Electron capture from hydrogen (n = 2) into Ne⁹⁺ (n = 14)

An electron in ℝ³ has H = −½Δ − 10/r_A − 1/r_B in atomic units, with A and B fixed R apart. In ξ = (r_A+r_B)/R and η = (r_B−r_A)/R, the level 14rπ of NeH¹⁰⁺ has axial angular momentum m = 1, no node in ξ and 12 nodes in η, and 15tπ has one more in η (the names are those of the united atom). How close do their energies E come for 50 ≤ R ≤ 80?

Bounds are rounded outwards (lower ones down, upper ones up). Percentages and the tables' bounds on the gap come from the printed numbers.

A's n = 14 parabolic state with n₁ = 0, n₂ = 12 has E ≈ −25/98 − 1/R − 126/(5R²) − 655.6/R³, and B's n = 2 state with n₂ = 0 has E ≈ −1/8 − 10/R + 60/R³. To order 1/R these uncertified curves meet at 9/(51/392) = 69.2, and with all their terms at 64.9. Their combinations have 12 + 0 = 12 or 13 nodes in η.

With E = −2p²/R², 2r_Ar_B(H−E) is the sum of X = −∂(ξ²−1)∂ + 1/(ξ²−1) + p²(ξ²−1) − 11Rξ on ξ > 1 and Y = −∂(1−η²)∂ + 1/(1−η²) + p²(1−η²) − 9Rη on |η| < 1. Both levels use X's lowest eigenvalue α, with Y's 13th or 14th β. Those never coincide, so 14rπ and 15tπ can't cross. As α + β grows with p and vanishes at a level, the level is above a trial energy exactly when α + β > 0 there. On Laguerre and Legendre series, X and Y are diagonal plus a sum of squares. Dropping the squares beyond a cut gives exact floors under α and β, and zeroing the coefficients beyond it gives ceilings.
At R = 64.102 and p = 24.038, 14rπ has α ≤ −641.135 and β ≤ 641.115, so α + β ≤ −0.02, and 15tπ has α ≥ −641.136 and β ≥ 641.143, so α + β ≥ 0.007. In Y, 577.8(1−η²) − 576.9η crests at η = −0.50 with the value 721.8, 80.7 above 14rπ's β ≈ 641.1, so the electron has to tunnel from B to A.

At 64.102, cuts at N Laguerre and L Legendre terms give:
N | L | 14rπ | 15tπ | apart by at least | time
3 | 33 | [−0.329, −0.281] | [−0.289, −0.275] | overlap | 20 ms
3 | 36 | [−0.2850, −0.2812] | [−0.2844, −0.2804] | overlap | 20 ms
4 | 39 | [−0.28136, −0.28125] | [−0.28128, −0.28121] | overlap | 30 ms
4 | 42 | [−0.281283, −0.281263] | [−0.281250, −0.281234] | 0.000013 | 30 ms
5 | 42 | [−0.2812648, −0.2812636] | [−0.2812360, −0.2812349] | 0.0000276 | 30 ms
6 | 46 | [−0.2812639, −0.2812638] | [−0.2812352, −0.2812351] | 0.0000286 | 30 ms

From 50 to 80 the two trade places. The last column has each one's probability (uncertified) of being on B's side of the crest in Y's potential.
R | 14rπ | 15tπ | gap ≤ | on B
50 | [−0.326, −0.325] | [−0.299, −0.298] | 0.028 | 0.99, 0.05
64.06 | [−0.281356, −0.281355] | [−0.281277, −0.281276] | 8.0×10⁻⁵ | 0.96, 0.04
64.09 | [−0.281287, −0.281286] | [−0.281251, −0.281250] | 3.7×10⁻⁵ | 0.79, 0.21
64.102 | [−0.28126384, −0.28126383] | [−0.28123512, −0.28123511] | 2.88×10⁻⁵ | 0.49, 0.51
64.115 | [−0.281248, −0.281247] | [−0.281211, −0.281210] | 3.8×10⁻⁵ | 0.18, 0.82
64.15 | [−0.281219, −0.281218] | [−0.281130, −0.281129] | 9.0×10⁻⁵ | 0.03, 0.97
80 | [−0.274, −0.273] | [−0.251, −0.250] | 0.024 | <0.01, >0.99

A table says nothing between its rows, but the product RE falls as R grows, by the virial theorem. So on a stretch [x, y] the gap is at least (y × 15tπ's floor at y − x × 14rπ's ceiling at x)/y. For instance,
on [74, 80], (74×0.275 − 80×0.251)/80 ≥ 0.00337;
on [70.3, 74], (70.3×0.277 − 74×0.261)/74 ≥ 0.00215;
on [68, 70.3], (68×0.278 − 70.3×0.268)/70.3 ≥ 0.000904;
on [64.1039, 64.1064], (64.1039×0.2812609 − 64.1064×0.2812277)/64.1064 ≥ 2.22×10⁻⁵;
on [64.1015, 64.1039], (64.1015×0.2812646 − 64.1039×0.281232)/64.1039 ≥ 2.20×10⁻⁵;
on [64.0991, 64.1015], (64.0991×0.2812686 − 64.1015×0.2812359)/64.1015 ≥ 2.21×10⁻⁵;
on [53.4, 57.8], (53.4×0.312 − 57.8×0.287)/57.8 ≥ 0.00124;
on [50, 53.4], (50×0.325 − 53.4×0.293)/53.4 ≥ 0.0113.
40 stretches prove a gap of at least 2.00×10⁻⁵, 54 stretches (1.8 s) prove 2.60×10⁻⁵, and 101 stretches (3.5 s) prove 2.83×10⁻⁵. So the least gap is in [2.83×10⁻⁵, 2.88×10⁻⁵], which fixes it to 1.8%; its top end is 0.023% of hydrogen's n = 2 binding energy.

The slopes of the two series differ by 9/R² − 50.4/R³ − 2147/R⁴ = 0.00187 at R = 64.1. With that, Landau–Zener theory (no bound) gives even odds of capture in one passage at the radial speed π(2.88×10⁻⁵)²/(2 ln 2 × 0.00187) = 1.0×10⁻⁶.